Weighted cluster bounds for the Hubbard model with correlated hopping on the edge-centred cubic lattice at n = 13/8

Spin-½ electrons move on an infinite three-dimensional lattice with sites A, B, C and D in each cell. Each cell's bonds, with the far end's cell offset in brackets, are A–B, A–C, A–D, B–A(1,0,0), C–A(0,1,0), D–A(0,0,1). Coordination numbers are 6 for A, and 2 for B, C and D.

  H = Σ_bonds [−t T_ij + κ(X_ij + X_ji)] + Σ_sites U d_i,

with T_ij = Σ_σ (c†_iσ c_jσ + h.c.), n_i = n_i↑ + n_i↓, d_i = n_i↑ n_i↓ and X_ij = Σ_σ (c†_iσ c_jσ + h.c.) n_i,−σ. Here t = 1, κ = −0.5 and U = 8. There are n = 13/8 electrons per site, or 13/2 per cell, and e is the ground-state energy per site. How well do clusters of 2 to 9 sites bound e from below?

Bounds are rounded outwards (lower ones down, upper ones up), and levels are rounded down unless marked “about”. Unless stated otherwise, gaps and percentages come from the printed numbers.

Single bonds. Sharing each site's terms equally among its bonds writes H − μ Σ n_i, with μ = 14.5, as a sum of two-site operators h.
  6 per cell (1 = A, 2 = B): h = −T_12 − 0.5(X_12 + X_21) + (4/3) d_1 + 4 d_2 − (29/12) n_1 − 7.25 n_2. Its covalent and two ionic singlets form [[−29/3, −1.5√2, −1.5√2], [−1.5√2, −3.5, 0], [−1.5√2, 0, −10.5]]. With N = 0 to 4 electrons the lowest levels are 0, −29/6 − (1/12)√985 ≥ −7.4488, −12.4622, −71/6 − (1/12)√745 ≥ −14.1079 and −14.
A cell has ⟨Σ n_i⟩ = 6.5, so e ≥ [6 × (−14.1079) + 14.5 × 6.5]/4 ≥ 2.4006.

Upper bounds come from trial states. Uncorrelated sites, filled at random so as to minimize just the on-site terms, have energy 5. A Hartree–Fock state in a doubled cell (local spins up to 0.08, hardly any net spin) gives e ≤ 3.5981. Separate rods holding 5/6 of the bonds, in matrix-product states of bond dimension 120, give e ≤ 3.6236. A gap is the distance from a lower bound to 3.5981, relative to the energy 5 − 3.5981 = 1.4019 gained over the uncorrelated sites.

Anderson's clusters. Averaging a ground state over the lattice's symmetries keeps its energy and gives equivalent terms equal means. The equivalent sites are B ~ C ~ D. So if a cluster operator h has the same total coefficient, for each type of term, as one cell of H − μ Σ n_i, then 4e − 6.5μ = ⟨h⟩, which is at least the lowest level λ of h over all sectors of particle number and Sᶻ. Each bound has its own best μ, and a cluster's means refer to a mixture of the lowest states of h with the right density. The table gives the lower bound on e when each total is shared equally, and when the shares are optimized. Sites are named by position, so B100 is site B of cell (1,0,0).
row | sites | shape | bonds | largest sector | equal weights | optimized | gap | seconds
(a) | A000 B000 C000 | path | 2 | 9 | 2.7169 | 2.7169 | 63% | <0.1
(b) | A000 B000 A100 | path | 2 | 9 | 2.8278 | 2.8278 | 55% | <0.1
(c) | A000 B000 C000 D000 | star | 3 | 36 | 2.8568 | 2.8568 | 53% | <0.1
(d) | A000 B000 C000 A010 | path | 3 | 36 | 2.7404 | 2.8500 | 53% | <0.1
(e) | B010 C100 A110 B110 C110 | star | 4 | 100 | 2.9008 | 2.9008 | 50% | <0.1
(f) | A000 B000 C000 A010 A100 | path | 4 | 100 | 2.8816 | 2.9271 | 48% | 0.1
(g) | B011 C101 D110 A111 B111 C111 | star | 5 | 400 | 2.9657 | 2.9657 | 45% | 0.1
(h) | A000 B000 C000 D000 A001 A010 | tree | 5 | 400 | 2.8780 | 3.0151 | 42% | 0.4
(i) | B011 C101 D110 A111 B111 C111 D111 | star | 6 | 1225 | 3.1538 | 3.1538 | 32% | 0.5
(j) | A000 B000 C000 A010 B010 A100 C100 A110 | 8-ring | 8 | 4900 | 3.0810 | 3.0810 | 37% | 2
(k) | A011 B011 C101 D110 A111 B111 C111 D111 | tree | 7 | 4900 | 2.9821 | 3.2392 | 26% | 7
(l) | A011 B011 C101 D110 A111 B111 C111 D111 A211 | tree | 8 | 15876 | 2.9924 | 3.2734 | 23% | 36
With equal weights (d), (h), (j), (k) and (l) each lose to some smaller cluster. Optimized, (k) with 8 sites beats every equal-weight row. At equal size, optimized (k) beats (j) despite having fewer bonds.

Number the sites as listed, from 1. Row (d) has bonds 12 13 34. Its optimized weights, at μ = 12.06, round to
  h = −3.48 T_12 + 1.33 T_13 − 3.85 T_34 − 0.11 X_12 − 3.01 X_13 + 0.12 X_43 + 1.45 X_21 − 2.85 X_31 − 1.6 X_34 + 2.46 d_1 + 5.54 d_4 + 13.43 d_2 + 10.57 d_3 − 4.14 n_1 − 7.92 n_4 − 16.12 n_2 − 20.06 n_3.
With 0, 1, 2, … electrons the lowest levels are about 0.00, −21.29, −38.42, −54.28, −61.14, −65.08, −66.989, −66.992, −64.48. The proved minimum gives e ≥ [−66.9925 + 12.06 × 6.5]/4 ≥ 2.8493. A separate certificate, not shown, has less rounded coefficients, and its own minimum over all particle numbers gives 2.8500.

Row (f) has bonds 12 13 25 34. Its optimized weights, at μ = 10.73, round to
  h = −2.42(T_12 + T_13)/2 − 3.58(T_25 + T_34)/2 − 2.94(X_12 + X_13)/2 − 0.06(X_43 + X_52)/2 − 1.82(X_21 + X_31)/2 − 1.18(X_25 + X_34)/2 + 3.35 d_1 + 4.65(d_4 + d_5)/2 + 24(d_2 + d_3)/2 − 5.1 n_1 − 5.63(n_4 + n_5)/2 − 32.19(n_2 + n_3)/2.
The levels are about 0.00, −16.58, −32.96, −42.43, −50.20, −54.31, −57.09, −58.035, −58.037, −56.84, −53.84. The proved minimum gives e ≥ [−58.0367 + 10.73 × 6.5]/4 ≥ 2.9270. A separate certificate with less rounded coefficients gives 2.9271.

Row (h) has bonds 12 13 14 36 45. Its optimized weights, at μ = 10.44, round to
  h = 1.49 T_12 − 2.41(T_13 + T_14)/2 − 5.08(T_36 + T_45)/2 − 2.13 X_12 − 2.22(X_13 + X_14)/2 + 1.35(X_54 + X_63)/2 − 0.88 X_21 − 2.16(X_31 + X_41)/2 + 0.04(X_36 + X_45)/2 + 2.9 d_1 + 5.1(d_5 + d_6)/2 + 0.04 d_2 + 23.96(d_3 + d_4)/2 − 4.03 n_1 − 6.41(n_5 + n_6)/2 + 0.12 n_2 − 31.44(n_3 + n_4)/2.
The levels are about 0.00, −16.44, −32.69, −41.76, −49.26, −52.92, −55.23, −55.73, −55.800, −55.800, −55.800, −54.84, −51.52. The proved minimum gives e ≥ [−55.8002 + 10.44 × 6.5]/4 ≥ 3.0149. A separate certificate with less rounded coefficients gives 3.0151.

Row (k) has bonds 12 25 35 45 56 57 58. In its certificate, at μ = 8.77, h is the sum over rows of the coefficient times the average of the operators.
operators | equal share | mean at equal shares (uncertified) | optimized coefficient, rounded
T_ij, total −6:
  T_12 | 1/7 | 0.97 | −3.72
  T_25 | 1/7 | 0.53 | −3.23
  T_35, T_45, T_56, T_57, T_58 | 5/7 | 0.80 | 0.95
d_i on A, total 8:
  d_1 | 1/2 | 0.46 | 1.91
  d_5 | 1/2 | 0.37 | 6.09
d_i on B, C and D, total 24:
  d_2 | 1/6 | 0.49 | 23.92
  d_3, d_4, d_6, d_7, d_8 | 5/6 | 0.76 | 0.08
X_ij with i on A, total −3:
  X_12 | 1/7 | 0.95 | 0.96
  X_52 | 1/7 | 0.36 | 0.08
  X_53, X_54, X_56, X_57, X_58 | 5/7 | 0.52 | −4.04
X_ij with i on B, C and D, total −3:
  X_21 | 1/7 | 0.92 | 1.24
  X_25 | 1/7 | 0.44 | 0.13
  X_35, X_45, X_65, X_75, X_85 | 5/7 | 0.74 | −4.37
n_i on A, total −8.77:
  n_1 | 1/2 | 1.46 | −2.59
  n_5 | 1/2 | 1.28 | −6.18
n_i on B, C and D, total −26.31:
  n_2 | 1/6 | 1.48 | −27.35
  n_3, n_4, n_6, n_7, n_8 | 5/6 | 1.76 | 1.04
The levels are about 0.00, −28.36, −38.25, −41.77, −43.60, −43.73, −43.86, −43.92, −43.99, −44.020, −44.048, −44.049, −44.052, −44.049, −44.045, −42.25, −38.16. The proved minimum gives e ≥ [−44.0517 + 8.77 × 6.5]/4 ≥ 3.2383. A separate certificate with less rounded coefficients gives 3.2392. Equal weights let ⟨X_12⟩ exceed ⟨X_52⟩ by 0.59, and the optimum brings both to about 0.51.

Reweighting (k) gains 0.2571, or 42% of its gap at equal weights. By the unrounded bounds of separate runs, reweighting only X_ij gives 58% of that gain, only d_i gives 39%, only n_i gives 32% and only T_ij gives 23%. Reweighting all but X_ij gives 92%, all but d_i gives 97%, all but n_i gives 97% and all but T_ij gives 95%.

The gap 0.3589 of (k) splits among the terms of H by the difference of their uncertified means:
term | coefficient per site | mean in the bound | in the best trial state | part of the gap
T_ij | −1.5 | 0.6782 | 0.6389 | 0.059
d_i on A | 2 | 0.4273 | 0.4754 | 0.096
d_i on B, C and D | 6 | 0.7098 | 0.7255 | 0.094
X_ij with i on A | −0.75 | 0.5122 | 0.4525 | 0.045
X_ij with i on B, C and D | −0.75 | 0.6306 | 0.5444 | 0.065

Result: 3.2734 ≤ e ≤ 3.5981, a gap of 23%. The lower bound comes from row (l), by a separate certificate that is not shown.